Choosing moments to bound the energy of a 14-site piece of the square lattice in the extended Hubbard model

The sites, with one orbital each, lie on a square grid:

 1   2   3
 4   5   6   7   8
         9  10  11
        12  13  14

The 19 nearest-neighbour bonds are 1–2–3, 4–5–6–7–8, 9–10–11, 12–13–14, 1–4, 2–5, 3–6, 6–9, 7–10, 8–11, 9–12, 10–13 and 11–14. The Hamiltonian is H = −t Σ hᵢⱼ + U Σ nᵢ↑nᵢ↓ + V Σ (nᵢ − 1)(nⱼ − 1), where hᵢⱼ = Σσ (c†ᵢσ cⱼσ + h.c.) hops along a bond. Here t = 1, U = 6 and V = 1.5 on the bonds, so energies are in units of t.

E₀ is the lowest energy of this finite lattice model with 14 electrons. Which of 10 families of constraints raise a lower bound on it most cheaply?

Bounds are rounded outwards (lower ones down, upper ones up). Unless stated otherwise, gaps and percentages come from the printed numbers.

The one-electron levels are ±2.940, ±2.371, ±1.446, ±1.414, ±0.730, ±0.333 and 0 (twice), so 14 free electrons leave an open shell, with two in the two orbitals at 0, at a total of −18.47. With the interaction, the best determinant found, which breaks spin symmetry with |n↑ − n↓| up to 0.86, gives E₀ ≤ −7.198, and a matrix-product state of bond dimension 200 gives E₀ ≤ −8.349. Their difference, 1.151, serves as the correlation energy.

A ground state makes the matrix ⟨A†B⟩ positive semidefinite for A, B in any list of operators, and has ⟨A†(Σnᵢ − 14)⟩ = 0, so the least ⟨H⟩ under these conditions is a lower bound. The first list has 1, cᵢσ, nᵢ, nᵢ↑nᵢ↓, cᵢ↑cᵢ↓, the spins Sᵢ and their adjoints. Averaging over spin rotations, particle–hole conjugation and the symmetry (7↔9, 8↔12, 11↔13) leaves 287 unknown moments, and the bound is −18.468, which up to rounding is no better than dropping the interaction. No state has the optimal moments found. They make site 2 empty, single and double with probabilities p₀ = 0.000, p₁ = 1.000 and p₂ = 0.000, for which Cauchy–Schwarz limits √(⟨h₁₂⟩² + ⟨h₂₃⟩² + ⟨h₂₅⟩²) to √(8p₁)(√p₀ + √p₂) = 0.00, yet they have √(1.304² + 1.485² + 0.111²) = 1.98.

At site 2 the equations of motion are
  [c₂↑, H] = −c₁↑ − c₃↑ − c₅↑ + 6n₂↓c₂↑ + φc₂↑,
  [n₂↓c₂↑, H] = 6n₂↓c₂↑ + φn₂↓c₂↑ − (n₂↓c₁↑ − S⁻₂c₁↓ + c†₁↓c₂↑c₂↓) − (n₂↓c₃↑ − S⁻₂c₃↓ + c†₃↓c₂↑c₂↓) − (n₂↓c₅↑ − S⁻₂c₅↓ + c†₅↓c₂↑c₂↓),
where φ = 1.5(n₁ − 1) + 1.5(n₃ − 1) + 1.5(n₅ − 1) is the potential of the other sites.
They suggest some of these 10 candidates, each taken together with adjoints, spin-rotated images and i ↔ j:
- Hubbard operators: nᵢ↓cᵢ↑ on the 14 sites
- bond hops: c†ᵢσ cⱼσ′ on the 19 bonds
- spin-dressed electrons: Sᶻᵢcⱼ↑ + S⁻ᵢcⱼ↓ on the 19 bonds
- charge-dressed electrons: nᵢcⱼ↑ on the 19 bonds
- spin-3/2 operators: S⁺ᵢcⱼ↓ on the 19 bonds
- assisted hops: Σσ (nᵢ,−σ − ½)c†ᵢσ cⱼσ on the 19 bonds
- distant spin dressings: Sᶻᵢcₖ↑ + S⁻ᵢcₖ↓ on the 24 pairs i, k two bonds apart
- distant charge dressings: nᵢcₖ↑ on the 24 pairs i, k two bonds apart
- two-site density matrices: ρ ⪰ 0 on the 19 bonds
- three-site density matrices: ρ ⪰ 0 on the 36 connected triples

Each round tries every candidate left. The table gives the share of the remaining gap that it closes, and in brackets the moments that it adds. Of those that close at least 2% and a third of the round's largest share, the best per added moment is kept. A row ends when its family is kept, and too large means over 3500 moments. We stop after six rounds. Figures for sets whose bounds aren't printed use unrounded values.

candidate | round 1 | round 2 | round 3 | round 4 | round 5 | round 6
Hubbard operators | 42% (87)
bond hops | 57% (498) | 44% (498) | 1% (473) | 9% (448) | 9% (377)
spin-dressed electrons | 0% (319) | 10% (441) | 29% (733)
charge-dressed electrons | 46% (319) | 66% (441)
spin-3/2 operators | 0% (230) | 0% (217) | 0% (217) | 5% (146) | 0% (146) | 0% (146)
assisted hops | 20% (1017) | 1% (1004) | 0% (912) | 1% (887) | 3% (766) | 6% (766)
distant spin dressings | 0% (451) | 9% (617) | 25% (1046) | 22% (1383) | 13% (1337) | too large
distant charge dressings | 0% (451) | 58% (617) | 26% (929) | 31% (1275) | 26% (1229) | too large
two-site density matrices | 14% (13) | 6% (0) | 0% (0) | 0% (0) | 0% (0) | 0% (0)
three-site density matrices | 49% (847) | 52% (802) | 14% (685) | 29% (568)

round | added | moments | largest block | seconds for the kept set | E₀ ≥ | gap/correlation energy
1 | Hubbard operators | 374 | 22 | 0.1 | −14.169 | 506%
2 | charge-dressed electrons | 815 | 48 | 0.3 | −10.347 | 174%
3 | spin-dressed electrons | 1548 | 74 | 2.0 | −9.771 | 124%
4 | three-site density matrices | 2116 | 74 | 5.1 | −9.361 | 88%
5 | bond hops | 2493 | 74 | 8.2 | −9.269 | 80%
6 | assisted hops | 3259 | 74 | 18 | −9.213 | 75%

The distant charge dressings work together with the Hubbard operators: they raise the bound by under 0.001 in round 1, but by 3.378 in round 2. Once the charge-dressed electrons are in, the gain from distant charge dressings falls from 3.378 to 0.521. Leaving one family out of the final set multiplies its gap by 1.50 (Hubbard operators), 1.36 (charge-dressed electrons), 1.65 (spin-dressed electrons), 1.20 (three-site density matrices), 1.13 (bond hops) and 1.06 (assisted hops).

Here are some uncertified moments of the optima found, beside the symmetry-averaged trial state's. Spin correlations are left out where the energy needn't fix them yet.

moment | round 1 | round 2 | round 6 | trial state
⟨n₁↑n₁↓⟩ | 0.103 | 0.072 | 0.079 | 0.075
⟨n₂↑n₂↓⟩ | 0.137 | 0.093 | 0.097 | 0.087
⟨n₃↑n₃↓⟩ | 0.112 | 0.073 | 0.085 | 0.076
⟨n₄↑n₄↓⟩ | 0.112 | 0.076 | 0.084 | 0.077
⟨n₅↑n₅↓⟩ | 0.143 | 0.087 | 0.095 | 0.083
⟨h₁₂⟩ | 1.045 | 0.844 | 0.827 | 0.799
⟨h₁₄⟩ | 0.990 | 0.919 | 0.870 | 0.849
⟨h₂₃⟩ | 1.173 | 0.919 | 0.971 | 0.898
⟨h₂₅⟩ | 0.500 | 0.600 | 0.454 | 0.414
⟨h₃₆⟩ | 0.871 | 0.800 | 0.763 | 0.733
⟨S₁·S₂⟩ | – | – | −0.321 | −0.331
⟨S₁·S₄⟩ | – | – | −0.343 | −0.371
⟨S₂·S₃⟩ | – | – | −0.366 | −0.378
⟨S₂·S₅⟩ | – | – | −0.180 | −0.214

The mean occupations per one-electron orbital, each rounded on its own, are:

level | round 1 | round 2 | round 6 | trial state
−2.940 | 1.993 | 1.949 | 1.876 | 1.855
−2.371 | 1.982 | 1.899 | 1.844 | 1.815
−1.446 | 1.951 | 1.771 | 1.772 | 1.676
−1.414 | 1.942 | 1.766 | 1.784 | 1.687
−0.730 | 1.776 | 1.521 | 1.611 | 1.500
−0.333 | 1.548 | 1.276 | 1.392 | 1.321
0.000 | 1.000 | 1.000 | 1.000 | 1.000
0.333 | 0.452 | 0.724 | 0.608 | 0.679
0.730 | 0.224 | 0.479 | 0.389 | 0.499
1.414 | 0.058 | 0.234 | 0.216 | 0.313
1.446 | 0.049 | 0.229 | 0.228 | 0.324
2.371 | 0.019 | 0.101 | 0.156 | 0.185
2.940 | 0.007 | 0.051 | 0.124 | 0.146

With the multipliers checked in interval arithmetic, the families kept give −9.213 ≤ E₀ ≤ −8.349. For other values of V, here is the bracket with the first list and Hubbard operators, and the share of it that one more family closes.

V | 0 | 0.75 | 3 | 6
E₀ ≤ | −6.961 | −7.585 | −19.927 | −73.786
E₀ ≥ | −8.912 | −11.030 | −29.018 | −78.183
bond hops | 0% | 29% | 63% | 73%
spin-dressed electrons | 55% | 28% | 1% | 3%
charge-dressed electrons | 11% | 49% | 82% | 86%
spin-3/2 operators | 0% | 0% | 0% | 0%
assisted hops | 0% | 0.2% | 2% | 0.4%
distant spin dressings | 36% | 21% | 5% | 2%
distant charge dressings | 3% | 38% | 82% | 90%
two-site density matrices | 0% | 5% | 7% | 6%
three-site density matrices | 17% | 42% | 55% | 75%